Choosing moments to bound the energy of a square pyramid in the attractive Hubbard model

The five sites have one orbital each, and the eight bonds are 1–2–3–4–5, 1–4, 1–5, 2–5 and 3–5. The Hamiltonian is H = −Σ tᵢⱼhᵢⱼ + U Σ nᵢ↑nᵢ↓, where hᵢⱼ = Σσ (c†ᵢσ cⱼσ + h.c.) hops along a bond. The hopping tᵢⱼ is 0.3 on 1–5, 2–5, 3–5 and 4–5, and 1 on the other bonds, with U = −6.

E₀ is the lowest energy of this finite lattice model with three electrons. Which of 12 families of constraints raise a lower bound on it most cheaply?

Bounds are rounded outwards (lower ones down, upper ones up), and in the table of candidates, shares between 1.5% and 2% are rounded down. Unless stated otherwise, gaps and percentages come from the printed numbers, and those marked ≤ are rounded up.

The one-electron levels are −2.166, 0 (twice), 0.166 and 2, so three free electrons leave an open shell, with one in the two orbitals at 0, at a total of −4.33. With the interaction, the best determinant found gives E₀ ≤ −8.205046, and a numerical eigenvector of spin 1/2 over 50 determinants gives E₀ ≤ −8.656192. Their difference, 0.451146, serves as the correlation energy.

A ground state chosen with total Sᶻ = ½ makes the matrix ⟨A†B⟩ positive semidefinite for A, B in any list of operators, and has ⟨A†(Σnᵢ − 3)⟩ = ⟨A†(Sᶻ − ½)⟩ = 0, so the least ⟨H⟩ under these conditions is a lower bound. The first list has 1, cᵢσ, nᵢ, nᵢ↑nᵢ↓, cᵢ↑cᵢ↓, the spins Sᵢ and their adjoints. Operators that lead to an impossible sector are set to annihilate the state. Averaging over the eight permutations of the sites that preserve H leaves 39 unknown moments, and the bound is −10.332382, which up to rounding is the free value plus U for one pair. No state has the optimal moments found. They make site 5 empty, single and double with probabilities p₀ = 0.929, p₁ = 0.000 and p₂ = 0.071, for which Cauchy–Schwarz limits √(⟨h₁₅⟩² + ⟨h₂₅⟩² + ⟨h₃₅⟩² + ⟨h₄₅⟩²) to √(8p₁)(√p₀ + √p₂) = 0.00, yet they have √(0.514² + 0.514² + 0.514² + 0.514²) = 1.03.

At site 1 the equations of motion are
  [c₁↑, H] = −c₂↑ − c₄↑ − 0.3c₅↑ − 6n₁↓c₁↑,
  [n₁↓c₁↑, H] = −6n₁↓c₁↑ − (n₁↓c₂↑ − S⁻₁c₂↓ + c†₂↓c₁↑c₁↓) − (n₁↓c₄↑ − S⁻₁c₄↓ + c†₄↓c₁↑c₁↓) − 0.3(n₁↓c₅↑ − S⁻₁c₅↓ + c†₅↓c₁↑c₁↓).
They suggest some of these 12 candidates, each taken together with adjoints, spin-rotated images and i ↔ j:
- Hubbard operators: nᵢ↓cᵢ↑ on the 5 sites
- bond hops: c†ᵢσ cⱼσ′ on the 8 bonds
- bond pairs: cᵢσ cⱼσ′ on the 8 bonds
- spin-dressed electrons: Sᶻᵢcⱼ↑ + S⁻ᵢcⱼ↓ on the 8 bonds
- charge-dressed electrons: nᵢcⱼ↑ on the 8 bonds
- pair-dressed holes: c†ⱼ↓cᵢ↑cᵢ↓ on the 8 bonds
- spin-dressed Hubbard operators: Sᶻᵢ(nⱼ↓ − ½)cⱼ↑ + S⁻ᵢ(nⱼ↑ − ½)cⱼ↓ on the 8 bonds
- distant spin dressings: Sᶻᵢcₖ↑ + S⁻ᵢcₖ↓ on the 2 pairs i, k two bonds apart
- distant pair dressings: c†ₖ↓cᵢ↑cᵢ↓ on the 2 pairs i, k two bonds apart
- three-site operators: the spin-½ parts of c†cc, one factor per site, on the 10 connected triples
- four-site density matrices: ρ ⪰ 0 on the 5 connected sets of four
- stationarity conditions: ⟨[H, A†B]⟩ = 0, true of any eigenstate, for A and B of the form cᵢ↑ or nᵢ↓cᵢ↑

Each round tries every candidate left. The table gives the share of the remaining gap that it closes, and in brackets the moments that it adds. Of those that close at least 2% and a third of the round's largest share, the best per added moment is kept. A row ends when its family is kept. We stop after four rounds. Figures for sets whose bounds aren't printed use unrounded values.

candidate | round 1 | round 2 | round 3 | round 4
Hubbard operators | 63% (14)
bond hops | 55% (65) | 1.6% (59) | 9% (59) | >99.9% (0)
bond pairs | 9% (44) | <0.1% (38) | 0.1% (34) | 2% (0)
spin-dressed electrons | 25% (63) | 9% (64) | 3% (76) | 34% (0)
charge-dressed electrons | 3% (59) | 26% (57) | 17% (67) | 79% (0)
pair-dressed holes | 0% (51) | 10% (59) | 25% (71) | 56% (0)
spin-dressed Hubbard operators | 8% (72) | 1% (64) | 5% (78) | 7% (0)
distant spin dressings | 0% (10) | 17% (10) | 10% (12) | 33% (0)
distant pair dressings | 0% (8) | 38% (10)
three-site operators | 7% (236) | 24% (278) | 19% (287) | 99.5% (39)
four-site density matrices | 97% (1536) | 98% (1522) | 97% (1512)
stationarity conditions | 0% (12) | <0.1% (10) | 1% (10) | 24% (0)

round | added | moments | largest block | seconds for the kept set | E₀ ≥ | gap/correlation energy
1 | Hubbard operators | 53 | 5 | 0.06 | −9.270690 | 136%
2 | distant pair dressings | 63 | 5 | 0.05 | −9.038774 | 85%
3 | four-site density matrices | 1575 | 24 | 62 | −8.666564 | 2.3%
4 | bond hops | 1575 | 24 | 51 | −8.656195 | ≤0.01%

The distant pair dressings work together with the Hubbard operators: they raise the bound by under 0.001 in round 1, but by 0.231916 in round 2. Once the Hubbard operators are in, the gain from bond hops falls from 0.925 to 0.010.

Here are some uncertified moments of the optima found, beside the symmetry-averaged trial state's. Spin correlations are left out where the energy needn't fix them yet.

moment | round 1 | round 2 | round 4 | trial state
⟨n₁⟩ | 0.732 | 0.724 | 0.734 | 0.734
⟨n₅⟩ | 0.073 | 0.103 | 0.065 | 0.065
⟨n₁↑n₁↓⟩ | 0.233 | 0.230 | 0.221 | 0.221
⟨n₅↑n₅↓⟩ | 0.006 | 0.013 | 0.003 | 0.003
⟨h₁₂⟩ | 0.821 | 0.768 | 0.747 | 0.747
⟨h₁₅⟩ | 0.295 | 0.299 | 0.279 | 0.279
⟨S₁·S₂⟩ | – | – | −0.021 | −0.021
⟨S₁·S₅⟩ | – | – | −0.003 | −0.003

The mean occupations per one-electron orbital, each rounded on its own, are:

level | round 1 | round 2 | round 4 | trial state
−2.166 | 1.696 | 1.655 | 1.704 | 1.703
0.000 | 0.627 | 0.608 | 0.539 | 0.541
0.166 | 0.035 | 0.057 | 0.036 | 0.036
2.000 | 0.015 | 0.072 | 0.181 | 0.179

With the multipliers checked in interval arithmetic, the families kept give −8.656195 ≤ E₀ ≤ −8.656192. For other values of U, here is the bracket with the first list and Hubbard operators, and the share of it that one more family closes.

U | −8 | −2 | 1 | 2 | 4 | 8 | 16
E₀ ≤ | −10.478 | −5.457 | −3.933 | −3.724 | −3.484 | −3.247 | −3.068
E₀ ≥ | −11.167 | −5.652 | −3.985 | −3.815 | −3.637 | −3.432 | −3.247
bond hops | 1% | 0.4% | 1% | 4% | 6% | 4% | 3%
bond pairs | <0.1% | 0.3% | 0% | 0.4% | 0.1% | 1% | 4%
spin-dressed electrons | 8% | 4% | 13% | 40% | 53% | 51% | 42%
charge-dressed electrons | 24% | 11% | 4% | 18% | 28% | 26% | 20%
pair-dressed holes | 8% | 14% | 10% | 24% | 19% | 14% | 10%
spin-dressed Hubbard operators | 2% | 0.1% | 0.1% | 4% | 10% | 19% | 25%
distant spin dressings | 14% | 34% | 42% | 46% | 56% | 48% | 26%
distant pair dressings | 33% | 43% | 23% | 20% | 20% | 15% | 6%
three-site operators | 20% | 31% | 20% | 42% | 54% | 53% | 46%
four-site density matrices | 98% | 98% | 96% | 98% | 98% | 98% | 98%
stationarity conditions | <0.1% | 0% | 0% | 2% | 3% | 0.5% | 0.3%